Overlapping pair projectors on a graph of six sites and nine bonds

Each site has d states, and Pᵢⱼ projects two sites on the pair state (i,j) = Σₖ|kk⟩/√d. Enclose the lowest eigenvalue E₀ of
  (a) H = −P₁₂ − P₂₃ − P₂₄ − P₂₅ − P₂₆ − P₃₆ − P₄₅ − P₄₆ − P₅₆, with d = 3
  (b) H = −3P₁₂ − P₂₃ − P₂₄ − P₂₅ − P₂₆ − P₃₆ − 3P₄₅ − P₄₆ − 3P₅₆, with d = 5
  (c) H = −2P₁₂ − P₂₃ − P₂₄ − P₂₅ − P₂₆ − 2P₃₆ − 3P₄₅ − 2P₄₆ − 2P₅₆, with d = 5
  (d) H = −2P₁₂ − 3P₂₃ − 3P₂₄ − 3P₂₅ − P₂₆ − P₃₆ − 3P₄₅ − P₄₆ − P₅₆, with d = 3

Bounds, including intermediate ones, are rounded outwards (lower ones down, upper ones up). Percentages come from the rounded numbers as printed.

(a) Giving each term its own lowest eigenvalue, E₀ ≥ −9. Two projectors that share a site obey PP′P = P/d², so their ranges overlap by 1/d. Divide each bond's coupling into weights w for its two ends. Around one site, Σ wP is then at most the top eigenvalue of the Gram matrix with diagonal w and other entries √(ww′)/d. That matrix is diagonal plus rank one, so a number λ, no less than any w, is at least that eigenvalue if Σ w/(dλ − (d − 1)w) ≤ 1. Split −H into the left sides of
  P₁₂ + P₂₃ + (1/2)P₂₄ + (1/2)P₂₅ + (1/2)P₂₆ ≤ 1.72, as 1/3.16 + 1/3.16 + 0.5/4.16 + 0.5/4.16 + 0.5/4.16 ≤ 0.9935
  (1/2)P₂₄ + (1/2)P₄₅ + (1/2)P₄₆ ≤ 5/6, as 0.5/1.5 + 0.5/1.5 + 0.5/1.5 = 1
  (1/2)P₂₅ + (1/2)P₄₅ + (1/2)P₅₆ ≤ 5/6, as 0.5/1.5 + 0.5/1.5 + 0.5/1.5 = 1
  (1/2)P₂₆ + P₃₆ + (1/2)P₄₆ + (1/2)P₅₆ ≤ 1.34, as 0.5/3.02 + 1/2.02 + 0.5/3.02 + 0.5/3.02 ≤ 0.9918
So E₀ ≥ −709/150 ≥ −4.7267.

For an upper bound, take 2a + b + c with a = (1,2)(3,6)(4,5), b = (1,3)(2,4)(5,6), c = (1,3)(2,5)(4,6). Two such products, drawn together, form loops, and overlap by d^(loops − pairs). Pᵢⱼ multiplies that by 1 if i and j are an odd number of steps apart on a loop, by 1/d if an even number, and by 1/d² if on different loops. So
  ⟨a|H|a⟩ = −(3 + 6/9) = −11/3
  ⟨a|b⟩ = 1/9, ⟨a|H|b⟩ = −(1/9)(6 + 3/3) = −7/9
  ⟨a|c⟩ = 1/9, ⟨a|H|c⟩ = −(1/9)(6 + 3/3) = −7/9
  ⟨b|H|b⟩ = −(2 + 7/9) = −25/9
  ⟨b|c⟩ = 1/3, ⟨b|H|c⟩ = −(1/3)(4 + 2/3 + 3/9) = −5/3
  ⟨c|H|c⟩ = −(2 + 7/9) = −25/9
and ⟨H⟩ = [4·(−11/3) + 4·(−7/9) + 4·(−7/9) − 25/9 + 2·(−5/3) − 25/9]/[4 + 4·(1/9) + 4·(1/9) + 1 + 2·(1/3) + 1] = −67/17 ≤ −3.9411.

Hence −4.7267 ≤ E₀ ≤ −3.9411, a gap of 27% of the trial energy's depth below the spectrum's mean (at −1). Numerically (uncertified) E₀ ≈ −4.4187, so the upper bound has 61% of the slack.

(b) Term by term, E₀ ≥ −15. Split −H into the left sides of
  3P₁₂ + P₂₃ + P₂₄ + (1/2)P₂₅ + P₂₆ ≤ 3.24, as 3/4.2 + 1/12.2 + 1/12.2 + 0.5/14.2 + 1/12.2 ≤ 0.9954
  (1/2)P₂₅ + 3P₄₅ + 2P₅₆ ≤ 3.24, as 0.5/14.2 + 3/4.2 + 2/8.2 ≤ 0.9934
  P₃₆ + P₄₆ + P₅₆ ≤ 1.4, as 1/3 + 1/3 + 1/3 = 1
So E₀ ≥ −7.88.

For an upper bound, take 2a + b with a = (1,2)(3,6)(4,5), b = (1,2)(3,4)(5,6). So
  ⟨a|H|a⟩ = −(7 + 8/25) = −183/25
  ⟨a|b⟩ = 1/5, ⟨a|H|b⟩ = −(1/5)(10 + 1/5 + 4/25) = −259/125
  ⟨b|H|b⟩ = −(6 + 9/25) = −159/25
and ⟨H⟩ = [4·(−183/25) + 4·(−259/125) − 159/25]/[4 + 4·(1/5) + 1] = −5491/725 ≤ −7.5737.

Hence −7.88 ≤ E₀ ≤ −7.5737, a gap of 4.4% of the trial energy's depth below the spectrum's mean (at −3/5).

(c) Term by term, E₀ ≥ −15. Split −H into the left sides of
  2P₁₂ + P₂₃ + (1/2)P₂₄ + (1/2)P₂₅ + (1/2)P₂₆ ≤ 2.19, as 2/2.95 + 1/6.95 + 0.5/8.95 + 0.5/8.95 + 0.5/8.95 ≤ 0.9895
  (1/2)P₂₄ + (3/2)P₄₅ + P₄₆ ≤ 1.65, as 0.5/6.25 + 1.5/2.25 + 1/4.25 ≤ 0.9820
  (1/2)P₂₅ + (3/2)P₄₅ + P₅₆ ≤ 1.65, as 0.5/6.25 + 1.5/2.25 + 1/4.25 ≤ 0.9820
  (1/2)P₂₆ + 2P₃₆ + P₄₆ + P₅₆ ≤ 2.21, as 0.5/9.05 + 2/3.05 + 1/7.05 + 1/7.05 ≤ 0.9947
So E₀ ≥ −77/10 = −7.7.

For an upper bound, take 4a + b with a = (1,2)(3,6)(4,5), b = (1,2)(3,4)(5,6). So
  ⟨a|H|a⟩ = −(7 + 8/25) = −183/25
  ⟨a|b⟩ = 1/5, ⟨a|H|b⟩ = −(1/5)(9 + 2/5 + 4/25) = −239/125
  ⟨b|H|b⟩ = −(4 + 11/25) = −111/25
and ⟨H⟩ = [16·(−183/25) + 8·(−239/125) − 111/25]/[16 + 8·(1/5) + 1] ≤ −7.3578.

Hence −7.7 ≤ E₀ ≤ −7.3578, a gap of 5.1% of the trial energy's depth below the spectrum's mean (at −3/5).

(d) Term by term, E₀ ≥ −18. Split −H into the left sides of
  2P₁₂ + 2P₂₃ + 2P₂₄ + 2P₂₅ + P₂₆ ≤ 4.28, as 2/8.84 + 2/8.84 + 2/8.84 + 2/8.84 + 1/10.84 ≤ 0.9973
  P₂₃ + P₃₆ ≤ 4/3, as 1/2 + 1/2 = 1
  P₂₄ + (3/2)P₄₅ + P₄₆ ≤ 2, as 1/4 + 1.5/3 + 1/4 = 1
  P₂₅ + (3/2)P₄₅ + P₅₆ ≤ 2, as 1/4 + 1.5/3 + 1/4 = 1
So E₀ ≥ −721/75 ≥ −9.6134.

For an upper bound, take 2a + 2b + c with a = (1,2)(3,6)(4,5), b = (1,6)(2,3)(4,5), c = (1,4)(2,5)(3,6). So
  ⟨a|H|a⟩ = −(6 + 12/9) = −22/3
  ⟨a|b⟩ = 1/3, ⟨a|H|b⟩ = −(1/3)(9 + 1/3 + 8/9) = −92/27
  ⟨a|c⟩ = 1/3, ⟨a|H|c⟩ = −(1/3)(9 + 3/3 + 6/9) = −32/9
  ⟨b|H|b⟩ = −(6 + 12/9) = −22/3
  ⟨b|c⟩ = 1/9, ⟨b|H|c⟩ = −(1/9)(13 + 5/3) = −44/27
  ⟨c|H|c⟩ = −(4 + 14/9) = −50/9
and ⟨H⟩ = [4·(−22/3) + 8·(−92/27) + 4·(−32/9) + 4·(−22/3) + 4·(−44/27) − 50/9]/[4 + 8·(1/3) + 4·(1/3) + 4 + 4·(1/9) + 1] = −1010/121 ≤ −8.3471.

Hence −9.6134 ≤ E₀ ≤ −8.3471, a gap of 20% of the trial energy's depth below the spectrum's mean (at −2). Numerically E₀ ≈ −9.0293, so the upper bound has 54% of the slack.